Three spin-½ fermions in a triple well, in one dimension

Three spin-½ fermions (ħ = m = 1) move in the continuum on the whole line, in the potential v(x) = −6 exp(−(x + 2)²) − 6.5 exp(−x²) − 6 exp(−(x − 2)²). They have the softened dipolar repulsion w(r) = 0.5/(r² + 0.5625)^(3/2). E is the lowest doublet, and E′ the lowest quartet.

Bounds, including those on v and orbital energies, are rounded outwards (lower ones down, upper ones up). Gaps come from the printed numbers.

Cutting the line at ±5 with Neumann conditions can only lower E, and v ≥ −0.001 outside. With one, two or three particles out there, their repulsion dropped and the rest bounded as below, the energy is at least −10.716 − 0.001 = −10.717, −5.580 − 2 × 0.001 = −5.582 or −3 × 0.001 = −0.003. So a lower bound for |x| < 5 holds on the whole line, up to −10.717.

Inside the cuts, orbitals 1 to 5 have energies of at least −5.580, −4.917, −4.636, −3.276, −2.261. Dropping w gives E ≥ −2 × 5.580 − 4.917 = −16.077.

A preliminary trial state gives E ≤ −15.37. Bazley's inequality w ≥ P[P(w + c)⁻¹P]⁻¹P − c holds for any projection P and shift c > 0. If P keeps the orbital products with energy under the cutoff −15.37 + 3c, all others stay at or above −15.37, and a finite matrix gives the bound. Projected singly, the pairs in the orbitals (1,1,2), even or odd under exchange, would trade means for harmonic means:
pair | number | ⟨w⟩ | 1/⟨1/(w + 0.05)⟩ − 0.05
(1,1) even | 1 | 0.544 | 0.232
(1,2) odd | 1.5 | 0.192 − 0.094 ≈ 0.098 | 0.052
(1,2) even | 0.5 | 0.192 + 0.094 ≈ 0.286 | 0.107
First order is about −16.077 + 0.544 + 1.5 × 0.098 + 0.5 × 0.286 ≈ −15.243. The cutoff −15.22 keeps three doublets and gives −15.713. The best trial state's main configurations in the first eight orbitals have these uncertified weights.
orbitals | energy | in that matrix's lowest state | in the best trial state
(1,1,2) | −2 × 5.580 − 4.917 = −16.077 | 1.0000 | 0.8764
(1,2,3) | −5.580 − 4.917 − 4.636 = −15.133 | left out | 0.1070
(2,3,3) | −4.917 − 2 × 4.636 = −14.189 | left out | 0.0071
(1,1,4) | −2 × 5.580 − 3.276 = −14.436 | left out | 0.0067
(2,4,4) | −4.917 − 2 × 3.276 = −11.469 | left out | 0.0007
(2,3,5) | −4.917 − 4.636 − 2.261 = −11.814 | left out | 0.0004
(2,2,4) | −2 × 4.917 − 3.276 = −13.110 | left out | 0.0004
all others | – | under 0.0005 | 0.0013

Rayleigh–Ritz with walls at ±5 gives upper bounds, and gaps are relative to w's effect, 0.702.
c | cutoff | Neumann states | lower | upper | gap | time
0.05 | −15.22 | 3 | −15.72 | −15.24 | 68% | 40 ms
0.5 | −13.87 | 9 | −15.439 | −15.363 | 11% | 40 ms
1 | −12.37 | 23 | −15.402 | −15.366 | 5.1% | 50 ms
2 | −9.37 | 73 | −15.3811 | −15.3737 | 1.1% | 60 ms
3 | −6.37 | 179 | −15.3776 | −15.3747 | 0.41% | 90 ms
7 | 5.63 | 1088 | −15.37566 | −15.37548 | 0.026% | 1.5 s
So −15.37566 ≤ E ≤ −15.37548. Removing particles in turn (the least spin is lowest, by Lieb–Mattis) leaves two particles in [−10.71558, −10.71556], costing 4.65990 to 4.66010, then one particle in [−5.57973, −5.57972], costing 5.13583 to 5.13586.

The same method encloses the other state.
state | bound without w (inside the cuts) | main orbitals and weight | lower | upper | minus E
lowest quartet | −15.133 | (1,2,3), 99% | −14.893443 | −14.893422 | [0.482037, 0.482238]

Other repulsions give:
w | E | E′ − E
0.05/(r² + 0.5625)^(3/2) | [−15.99362, −15.99359] | [0.88670, 0.88674]
0.125/(r² + 0.5625)^(3/2) | [−15.87532, −15.87522] | [0.80514, 0.80527]
0.25/(r² + 0.5625)^(3/2) | [−15.69152, −15.69125] | [0.68137, 0.68168]
0.75/(r² + 0.5625)^(3/2) | [−15.12553, −15.12489] | [0.34308, 0.34386]